Ground-state bootstrap of three coupled Kerr oscillators with three-photon driving

Bosonic modes a, b and c have, with no cut-off on the number of quanta,
  H = a†²a² − 0.5(a†³ + a³) + b†²b² − 0.5(b†³ + b³) + c†²c² − 0.5(c†³ + c³) − (a†b + b†a) − (a†c + c†a).
Bound its lowest eigenvalue E₀ on both sides.

Bounds, including derived ones, are rounded outwards (lower ones down, upper ones up). Widths and growth factors come from the printed numbers.

H conserves a†a + b†b + c†c modulo 3. Means are taken in a ground state, averaged over all phase rotations that fix H, (b, c) → (c, b) and complex conjugation, so they are real. The equations of motion are
  [a, H] = 2a†a² − 1.5a†² − b − c
  [b, H] = 2b†b² − 1.5b†² − a
  [c, H] = 2c†c² − 1.5c†² − a
Stationarity, ⟨[O, H]⟩ = 0, gives
  O = a†b: −2⟨a†b†a²⟩ + 2⟨b†²ab⟩ + 1.5⟨a²b⟩ − 1.5⟨ab²⟩ − ⟨a†a⟩ + ⟨b†b⟩ + ⟨c†b⟩ = 0
  O = a³: 6⟨a†a⁴⟩ − 4.5⟨a†²a²⟩ + 6⟨a³⟩ − 3⟨a²b⟩ − 3⟨a²c⟩ − 9⟨a†a⟩ − 3 = 0
  O = b³: 6⟨b†b⁴⟩ − 4.5⟨b†²b²⟩ − 3⟨ab²⟩ + 6⟨b³⟩ − 9⟨b†b⟩ − 3 = 0
  O = c³: 6⟨c†c⁴⟩ − 4.5⟨c†²c²⟩ − 3⟨ac²⟩ + 6⟨c³⟩ − 9⟨c†c⟩ − 3 = 0
  O = c†a: 2⟨a†c†a²⟩ − 2⟨c†²ac⟩ − 1.5⟨a²c⟩ + 1.5⟨ac²⟩ + ⟨a†a⟩ − ⟨c†b⟩ − ⟨c†c⟩ = 0
No operator lowers the ground energy, so ⟨O†[H, O]⟩ ≥ 0:
  O = a: −2⟨a†²a²⟩ + 1.5⟨a³⟩ + ⟨b†a⟩ + ⟨c†a⟩ ≥ 0
  O = a†: 2⟨a†²a²⟩ − 1.5⟨a³⟩ + 4⟨a†a⟩ − ⟨b†a⟩ − ⟨c†a⟩ ≥ 0
  O = b: −2⟨b†²b²⟩ + 1.5⟨b³⟩ + ⟨b†a⟩ ≥ 0
  O = b†: 2⟨b†²b²⟩ − 1.5⟨b³⟩ − ⟨b†a⟩ + 4⟨b†b⟩ ≥ 0
  O = a†a: 4.5⟨a³⟩ + ⟨b†a⟩ + ⟨c†a⟩ ≥ 0
  O = a†b: 2⟨a†²b†a²b⟩ − 2⟨a†b†²ab²⟩ − 1.5⟨b†a³b⟩ + 1.5⟨a†ab³⟩ + ⟨a†b†a²⟩ + 4⟨a†b†ab⟩ − ⟨b†²ab⟩ − ⟨b†c†ab⟩ − 2⟨b†²b²⟩ + 1.5⟨b³⟩ + ⟨b†a⟩ ≥ 0

By themselves, squares O†O with O above degree 2 add nothing, since their leading terms can't cancel. They count in the rows that impose both ⟨O†O⟩ ≥ 0 and ⟨O†[H, O]⟩ ≥ 0. The table has the least and greatest ⟨H⟩ that the constraints allow, for all O up to a degree, from exactly checked semidefinite duals. The width between them is relative to 0.372, the best upper bound's gain over the best coherent state, whose energy is about −4.937.

constraints | free moments | lower | upper | width | seconds
squares only | 23 | −7.411 | none | — | 0.09
both, degree 2 | 46 | −7.411 | −0.584 | 18 | 0.2
both, degree 3 | 171 | −5.604 | −1.072 | 12 | 4

A trial state with 18 oscillator states a mode gives E₀ ≤ −5.309. With constraints left out at degree 3, each bound's distance from the opposite end of the best interval, [−5.604, −5.309], grows by the factor in brackets:

restriction | lower | upper
O above degree 2 only annihilates | −6.658 (×4.6) | −0.674 (×1.1)
O above degree 2 has at most one creation operator | −6.296 (×3.3) | −0.792 (×1.1)
no O above degree 2 mixes modes | −6.206 (×3.0) | −0.698 (×1.1)
⟨O†[H, O]⟩ ≥ 0 only to degree 2, stationarity kept | −5.634 (×1.1) | −0.822 (×1.1)
⟨O†O⟩ only to degree 2 | −7.411 (×7.1) | −0.704 (×1.1)

With ⟨H⟩ at most the trial state's energy, the constraints bound other means, beside uncertified values.

mean of | certified at degree 3 | an optimum with squares only
a†a | [1.58, 2.04] | 2.29
b†b | [1.23, 1.63] | 1.84
a†²a² | [2.4, 3.8] | 4.14
a†b + b†a | [2.63, 3.50] | 3.94
a†b†ab | [1.9, 3.1] | 4.01

The best coherent state, rounded to a = 1.4, b = 1.2 and c = 1.2, gives E₀ ≤ −4.931. The ratio ⟨a†²a²⟩/⟨a†a⟩² is in [0.57, 1.53], which doesn't decide between bunching and antibunching.